Which of P, Q, G, T1 and T2 are needed: 8 electrons in 8 orbitals of the triplet C[C][SiH3]

The triplet C₂H₆Si (SMILES C[C][SiH3], with its heavy atoms numbered from the left). Bond lengths in Å: C1–C2 1.44; C2–Si 1.81; C1–H6 1.10. We keep 8 electrons in 8 atom-centred combinations of ROHF/6-31G* orbitals of the triplet, and freeze the other 24. They are 1 = sp(C1→C2), 2 = sp(C2→C1), 3 = sp(C2→Si), 4 = sp(Si→C2), 5 = sp(C1→H6), 6 = s(H6), 7 = p(C2), 8 = p′(C2).

H = Σ h_pq E_pq + ½ Σ (pq|rs)(E_pq E_rs − δ_qr E_ps), where E_pq = a_p†a_q + b_p†b_q, and a and b annihilate up and down electrons. Our bounds are for this finite model, defined by these rounded integrals, with h_pq = h_qp, (pq|rs) = (qp|rs) = (rs|pq) and all others zero. Repulsion integrals under 10 were replaced by their mean field. All energies are in millihartree.
h11 = −3213, h22 = −3674, h33 = −3497, h44 = −2093, h55 = −2988, h66 = −2338, h77 = −3162, h88 = −3164, h12 = −514, h13 = −35, h14 = −90, h15 = −164, h16 = −58, h17 = 26, h18 = 7, h23 = −45, h24 = −111, h25 = 1, h26 = −54, h28 = 24, h34 = −415, h35 = 4, h36 = 7, h37 = 11, h38 = −1, h45 = 6, h46 = −22, h47 = −9, h48 = 3, h56 = −406, h57 = 66, h58 = 88, h67 = −9, h68 = −10
(11|11) = 804, (11|22) = 526, (11|33) = 335, (11|44) = 209, (11|55) = 649, (11|66) = 372, (11|77) = 359, (11|88) = 361, (22|22) = 840, (22|33) = 572, (22|44) = 292, (22|55) = 393, (22|66) = 269, (22|77) = 560, (22|88) = 562, (33|33) = 777, (33|44) = 397, (33|55) = 268, (33|66) = 209, (33|77) = 544, (33|88) = 553, (44|44) = 437, (44|55) = 183, (44|66) = 159, (44|77) = 305, (44|88) = 314, (55|55) = 796, (55|66) = 492, (55|77) = 292, (55|88) = 296, (66|66) = 812, (66|77) = 219, (66|88) = 226, (77|77) = 550, (77|88) = 479, (88|88) = 527
(12|12) = 15, (13|13) = 12, (15|15) = 65, (23|23) = 28, (24|24) = 10, (27|27) = 58, (28|28) = 62, (34|34) = 18, (37|37) = 66, (38|38) = 73, (47|47) = 12, (48|48) = 13, (56|56) = 15, (78|78) = 31
(11|12) = 14, (11|13) = −46, (11|15) = 25, (11|16) = 18, (11|17) = −21, (11|24) = 32, (11|37) = −17, (11|56) = −23, (22|12) = 23, (22|15) = 21, (22|16) = 13, (22|24) = 52, (22|25) = −23, (22|37) = −24, (22|47) = 11, (33|12) = −12, (33|13) = 49, (33|15) = 15, (33|17) = 11, (33|23) = −33, (33|25) = −16, (33|27) = −33, (33|34) = 30, (33|37) = −10, (44|13) = 20, (44|23) = −15, (44|24) = −23, (44|27) = −16, (44|34) = 28, (44|47) = −19, (55|12) = −13, (55|13) = −35, (55|15) = 31, (55|17) = −18, (55|24) = 22, (55|25) = 18, (55|37) = −15, (55|58) = 10, (66|13) = −15, (66|15) = 24, (66|16) = −18, (66|17) = −10, (66|24) = 12, (66|25) = 12, (66|28) = −14, (66|37) = −12, (66|56) = 26, (77|13) = 20, (77|15) = 11, (77|23) = −10, (77|24) = 22, (77|25) = −15, (77|27) = 20, (77|34) = 16, (77|37) = 27, (77|47) = 11, (88|13) = 18, (88|15) = 13, (88|16) = 10, (88|24) = 19, (88|25) = −15, (88|34) = 18
(15|28) = −14, (23|27) = −15, (23|37) = −23, (27|37) = 27, (27|47) = 10, (28|38) = 37, (28|78) = 12, (37|47) = 12, (38|48) = 14, (38|78) = 15

We want the energy E of the lowest triplet to within 3. In which order should the standard conditions be added, and which make others redundant? The variational 2-RDM (two-electron reduced density matrix) lower bound, or bootstrap, is a semidefinite program. Its unknowns are the one- and two-body moments (expectation values), and it minimizes ⟨H⟩ under conditions that the true state meets. The moments that it finds, the minimizer, need not be those of any state. They can be taken real, and averaged over spin rotations. For an open shell, averaging over rotations makes the program smaller but the bound weaker. They obey the sum rules ⟨N⟩ = 8, ⟨E_pq N⟩ = 8⟨E_pq⟩ and ⟨S²⟩ = 2. The usual conditions are ⟨O†O⟩ ≥ 0 for every O that removes two electrons (the P condition), adds two (Q) or moves one (G), and each splits into a singlet and a triplet block by the spin of O. We start with P alone. We leave aside doublet T2, which is by far the largest block. At each step we try several further conditions, and keep the cheapest that meets the target, or else the cheapest that gains at least three quarters as much as the best.

For orbital 1, say, α1 = a1†a1, β1 = b1†b1, α1′ = 1 − α1, n1 = E11, q1 = n1 − 1, S1 is its spin, and s1 projects on single occupation. A configuration lists the number of electrons in each orbital. The upper bound comes from a trial state, here the lowest triplet eigenvector, at −16242.897. Its main configurations, with their weights rounded down, are 11111111 16.2%, 11201111 12.5%, 11112011 7.1%, 02111111 6.6%, 20111111 5.5%, 11202011 5.2%. Numbers are computed in floating point unless they are called proved. Proved bounds are rounded outwards. Unproved energies and gains can be off by 1 in their last digit, as we round them so that they add up. Working uses the printed numbers, an expectation value given without working uses the unrounded moments, and a 0 may be a small number rounded.

Step 1. P alone gives −20828.662, which leaves a gap of 4585.765. We show a few of the moments, rounded, in units of 10⁻³. We mostly pick ones that differ a lot from the trial state's, or that a test below depends on.
moment | meaning | trial state | minimizer
q3 | excess electrons in sp(C2→Si) | 300 | 2145
s3 | sp(C2→Si) singly occupied | 510 | 3142
q3q4 | excess electrons in sp(C2→Si) times excess electrons in sp(Si→C2) | −483 | −2764
q3q5 | excess electrons in sp(C2→Si) times excess electrons in sp(C1→H6) | 20 | 7406
S3·S5 | spin correlation of sp(C2→Si) and sp(C1→H6) | −1 | −1053
E43 | an electron from sp(C2→Si) to sp(Si→C2) | 937 | 1389
E65 | an electron from sp(C1→H6) to s(H6) | 955 | 1473
Against the trial state, the minimizer changes the terms of H that move no electrons by −3420.98. Among the others, it saves most on moving an electron from sp(C2→Si) to sp(Si→C2) (−470.14), then an electron from sp(C1→H6) to s(H6) (−409.56), then an electron from sp(C1→C2) to sp(C2→Si) (−204.54).

To find the numbered tests, we scan thousands of simple inequalities at the minimizer, and pick a few that it breaks, favouring short ones with a large estimated gain.

(1) This tests a diagonal element of Q on sp(C2→Si), with u = a3†b3†.
⟨u†u⟩ = ⟨α3′β3′⟩ = ⟨1 − α3 − β3 + α3β3⟩ = 1000 − 1573 − 1573 + 2 = −2144, which is impossible. The trial state gives 95.

(2) X = q3 + q4 − 1, the electrons in sp(C2→Si) and sp(Si→C2) less 3, takes integer values, so X² ≥ X.
⟨X⟩ = ⟨q3 + q4 − 1⟩ = 2145 + (−362) − 1000 = 783
⟨X²⟩ = ⟨3 − 2 q3 − 2 q4 − s3 − s4 + 2 q3q4⟩ = 3000 − 2(2145) − 2(−362) − 3142 − 630 + 2(−2764) = −9866
⟨½X(X − 1)⟩ = ½(−9866) − ½(783) = −5324.5, which is impossible. The trial state gives 998.

Erdahl's T1 condition is ⟨O†O + OO†⟩ ≥ 0 for any sum O of products of three annihilators. The three-body terms cancel. T2 is like T1, but for products of a creator followed by two annihilators. Doublet or quartet limits O to that spin.
A condition's cost is its number of Lagrange multipliers: one for an equation or inequality, and r(r + 1)/2 for each spin block with r rows, which makes 6304 for P, Q and G. Its least eigenvalue is that of its matrix at the current minimizer, in the moments' units, with a row for each distinct product of operators. Its gain is the rise in the bound when we add it and solve again.
condition | cost | least eigenvalue | gain
singlet Q | 666 | −2962 | 3559.905
triplet Q | 406 | −1080 | 2852.975
singlet G | 2080 | −11829 | 4528.415
triplet G | 2080 | −5625 | 3737.287
doublet T1 | 14196 | −2974 | 4339.863
quartet T1 | 1596 | −1081 | 2560.990
quartet T2 | 25200 | −5640 | 4060.228
We keep singlet Q, and the gap falls to 1025.860.

Step 2.
moment | meaning | trial state | minimizer
q1q3 | excess electrons in sp(C1→C2) times excess electrons in sp(C2→Si) | 19 | 1995
q1q5 | excess electrons in sp(C1→C2) times excess electrons in sp(C1→H6) | −26 | −1081
q1q6 | excess electrons in sp(C1→C2) times excess electrons in s(H6) | 20 | −860
q2q4 | excess electrons in sp(C2→C1) times excess electrons in sp(Si→C2) | 18 | 2048
E31 | an electron from sp(C1→C2) to sp(C2→Si) | 6 | 147

(3) This tests the spins and occupations of sp(C1→C2), sp(C1→H6) and s(H6) with the T1 operators u = a1a5b6 and v = a1b5a6, writing (u,v) for ⟨u†v + vu†⟩.
(u,u) = ⟨α1α5β6 + α1′α5′β6′⟩ = ⟨1 − α1 − α5 − β6 + α1α5 + α1β6 + α5β6⟩ = 1000 − 628 − 573 − 448 + 13 + 139 + 232 = −265, which is already impossible
(v,v) = ⟨α1β5α6 + α1′β5′α6′⟩ = ⟨1 − α1 − β5 − α6 + α1β5 + α1α6 + β5α6⟩ = 1000 − 628 − 573 − 448 + 148 + 7 + 232 = −262, which is already impossible
(u,v) = ⟨−a5†b6†b5a6⟩ = −230
For O = u + v, (O,O) = −265 + (−262) + 2(−230) = −987, which is impossible. The trial state gives 17.7.

(4) An orbital that is empty or doubly occupied acts as a spin ½ (Anderson's pseudospin), which adding a pair flips. W = ¼[(n2 − 1)(n4 − 1) − (E24² + E42²)] is a product of the pseudospins of sp(C2→C1) and sp(Si→C2). It is ¼ or −¾ if neither is singly occupied, and otherwise 0. So W ≤ ¼(1 − s4).
⟨¼(1 − s4) − W⟩ = ⟨¼ − ¼ s4 − ¼ q2q4 + ½ E42²⟩ = 250 − ¼(628) − ¼(2048) + ½(−7) = −422.5, which is impossible. The trial state gives 115.

condition | cost | least eigenvalue | gain
triplet Q | 406 | −912 | 699.404
singlet G | 2080 | −2505 | 996.568
triplet G | 2080 | −909 | 595.858
doublet T1 | 14196 | −890 | 1001.741
quartet T1 | 1596 | −1007 | 919.051
quartet T2 | 25200 | −1424 | 967.761
We keep quartet T1, and the gap falls to 106.809.

Step 3.
moment | meaning | trial state | minimizer
q1q4 | excess electrons in sp(C1→C2) times excess electrons in sp(Si→C2) | −20 | −318
q1q5 | excess electrons in sp(C1→C2) times excess electrons in sp(C1→H6) | −26 | −319
S5·S7 | spin correlation of sp(C1→H6) and p(C2) | −15 | −122
S5·S8 | spin correlation of sp(C1→H6) and p′(C2) | −24 | −232
E85 | an electron from sp(C1→H6) to p′(C2) | −165 | −318

(5) This tests the amplitude for moving a pair from sp(C1→C2) to sp(C2→C1) with the T1 operators u = a1b1a5 and v = a2b2a5.
(u,u) = ⟨α1β1α5 + α1′β1′α5′⟩ = ⟨1 − α1 − β1 − α5 + α1β1 + α1α5 + β1α5⟩ = 1000 − 491 − 491 − 538 + 156 + 183 + 186 = 5
(v,v) = ⟨α2β2α5 + α2′β2′α5′⟩ = ⟨1 − α2 − β2 − α5 + α2β2 + α2α5 + β2α5⟩ = 1000 − 510 − 510 − 538 + 178 + 355 + 348 = 323
(u,v) = ⟨a2†b2†b1a1⟩ = 162
For O = 2u − v, (O,O) = 4(5) + 323 − 4(162) = −305, which is impossible. The trial state gives 191.

(6) An odd number of electrons in sp(Si→C2), sp(C1→H6) and s(H6) leaves a net spin. With Y = 2 q1 + q4 + q5 + q6 and T = S4 − S5 − S6, Y + 2Tz is odd, so its square is at least 1, and averaging over rotations gives 3Y² + 4T² ≥ 3.
⟨Y²⟩ = ⟨7 − 4 s1 − s4 − s5 − s6 + 4 q1q4 + 4 q1q5 + 4 q1q6 + 2 q4q5 + 2 q4q6 + 2 q5q6⟩ = 7000 − 4(671) − 612 − 671 − 679 + 4(−318) + 4(−319) + 4(147) + 2(75) + 2(−227) + 2(−407) = −724
⟨T²⟩ = ⟨¾ s4 + ¾ s5 + ¾ s6 − 2 S4·S5 − 2 S4·S6 + 2 S5·S6⟩ = ¾(612) + ¾(671) + ¾(679) − 2(48) − 2(−4) + 2(−340) = 703.5
⟨3Y² + 4T² − 3⟩ = 3(−724) + 4(703.5) − 3000 = −2358, which is impossible. The trial state gives 5093.

condition | cost | least eigenvalue | gain
triplet Q | 406 | −27 | 7.009
singlet G | 2080 | −344 | 86.544
triplet G | 2080 | −29 | 8.158
doublet T1 | 14196 | −101 | 83.917
quartet T2 | 25200 | −107 | 63.346
The last addition has cut the gain of triplet Q from 699.404 to 7.009. We keep singlet G, and the gap falls to 20.265.

Step 4. The unit is now 10⁻⁴.
moment | meaning | trial state | minimizer
S1·S2 | spin correlation of sp(C1→C2) and sp(C2→C1) | −4208 | −4476
S1·S5 | spin correlation of sp(C1→C2) and sp(C1→H6) | 100 | 382
S2·S6 | spin correlation of sp(C2→C1) and s(H6) | 110 | 405
S2·S7 | spin correlation of sp(C2→C1) and p(C2) | 289 | 521
E85 | an electron from sp(C1→H6) to p′(C2) | −1654 | −1752
Against the trial state, the minimizer changes the terms of H that move no electrons by −27.71. Among the others, it saves most on moving an electron from sp(C1→H6) to p′(C2) (−1.87), then an electron from sp(C2→C1) to sp(C2→Si) (−1.33), then an electron from sp(C2→C1) to p(C2) (−1.30).

(7) This tests the spins and occupations of sp(C1→C2), sp(C2→C1) and p(C2) with the T1 operators u = a1a2b7 and v = a1b2a7.
(u,u) = ⟨α1α2β7 + α1′α2′β7′⟩ = ⟨1 − α1 − α2 − β7 + α1α2 + α1β7 + α2β7⟩ = 10000 − 4900 − 5108 − 4981 + 26 + 2623 + 2355 = 15
(v,v) = ⟨α1β2α7 + α1′β2′α7′⟩ = ⟨1 − α1 − β2 − α7 + α1β2 + α1α7 + β2α7⟩ = 10000 − 4900 − 5108 − 4981 + 3010 + 2265 + 2355 = 2641
(u,v) = ⟨−a2†b7†b2a7⟩ = 348
For O = 7u − v, (O,O) = 49(15) + 2641 − 14(348) = −1496, which is impossible. The trial state gives 1162.

(8) This tests the amplitude for moving two electrons from sp(C2→C1) and sp(C1→H6) to sp(C1→C2) and s(H6) with the T2 operators u = b1†a1a2, v = b5†a1a6 and w = b7†a2a7.
(u,u) = ⟨α1β1′α2 + α1′β1α2′⟩ = ⟨β1 − α1β1 + α1α2 − β1α2⟩ = 4900 − 1902 + 26 − 3010 = 14
(v,v) = ⟨α1β5′α6 + α1′β5α6′⟩ = ⟨β5 − α1β5 + α1α6 − β5α6⟩ = 5467 − 2488 + 2115 − 2974 = 2120
(w,w) = ⟨α2α7β7′ + α2′α7′β7⟩ = ⟨β7 + α2α7 − α2β7 − α7β7⟩ = 4981 + 2703 − 2355 − 104 = 5225
(u,v) = ⟨−a6†b1†b5a2⟩ = −249
(u,w) = ⟨a1†b7†b1a7⟩ = 358
(v,w) = 0
For O = 17u + 2v − w, (O,O) = 289(14) + 4(2120) + 5225 + 68(−249) − 34(358) − 4(0) = −11353, which is impossible. The trial state gives 17312.

condition | cost | least eigenvalue | gain
triplet Q | 406 | −3.1 | 0.029
triplet G | 2080 | −180 | 7.105
doublet T1 | 14196 | −115 | 13.167
quartet T2 | 25200 | −178 | 10.686
We keep doublet T1, and the gap falls to 7.098.

Step 5.
moment | meaning | trial state | minimizer
S1·S6 | spin correlation of sp(C1→C2) and s(H6) | −116 | −257
S2·S5 | spin correlation of sp(C2→C1) and sp(C1→H6) | −105 | −248
S2·S6 | spin correlation of sp(C2→C1) and s(H6) | 110 | 247
E32 | an electron from sp(C2→C1) to sp(C2→Si) | 4 | 43
E85 | an electron from sp(C1→H6) to p′(C2) | −1654 | −1698

condition | cost | least eigenvalue | gain
triplet Q | 406 | −0.44 | 0.000
triplet G | 2080 | −65 | 3.218
quartet T2 | 25200 | −51 | 1.953
We keep triplet G, and the gap falls to 3.880.

We stop here, at our limit of five steps.

The bound falls short of the target.

T2′ extends T2 by letting each of its two squares add its own single annihilators, on any of the same orbitals, to O.
We are left with singlet P, triplet P, singlet Q, quartet T1, singlet G, doublet T1 and triplet G, which cost 21690 and leave 3.880. For comparison, P, Q and G leave 15.608, and all nine blocks leave 3.722. Adding all of T2′ to those, at a cost of 164856, would leave 0.317.

For the member of the multiplet with Sz = S, which S₊ annihilates, instead of the average over rotations, P, Q and G alone would cost 18200 and leave an energy gap of 4.724.

For the conditions that we kept, the Lagrange multipliers write H as a constant plus terms with nonnegative expectation values (a sum-of-squares certificate, too long to print). Rounding them and the trial state, checking in exact arithmetic and rounding the result outwards proves −16246.778 ≤ E ≤ −16242.896.
Evaluating the certificate in the trial state shows where the remaining gap is, rounded so as to add up: 0.056 in singlet P, 0.171 in singlet Q, 0.045 in quartet T1, 0.687 in singlet G, 2.645 in doublet T1 and 0.276 in triplet G. The other condition has under 0.001.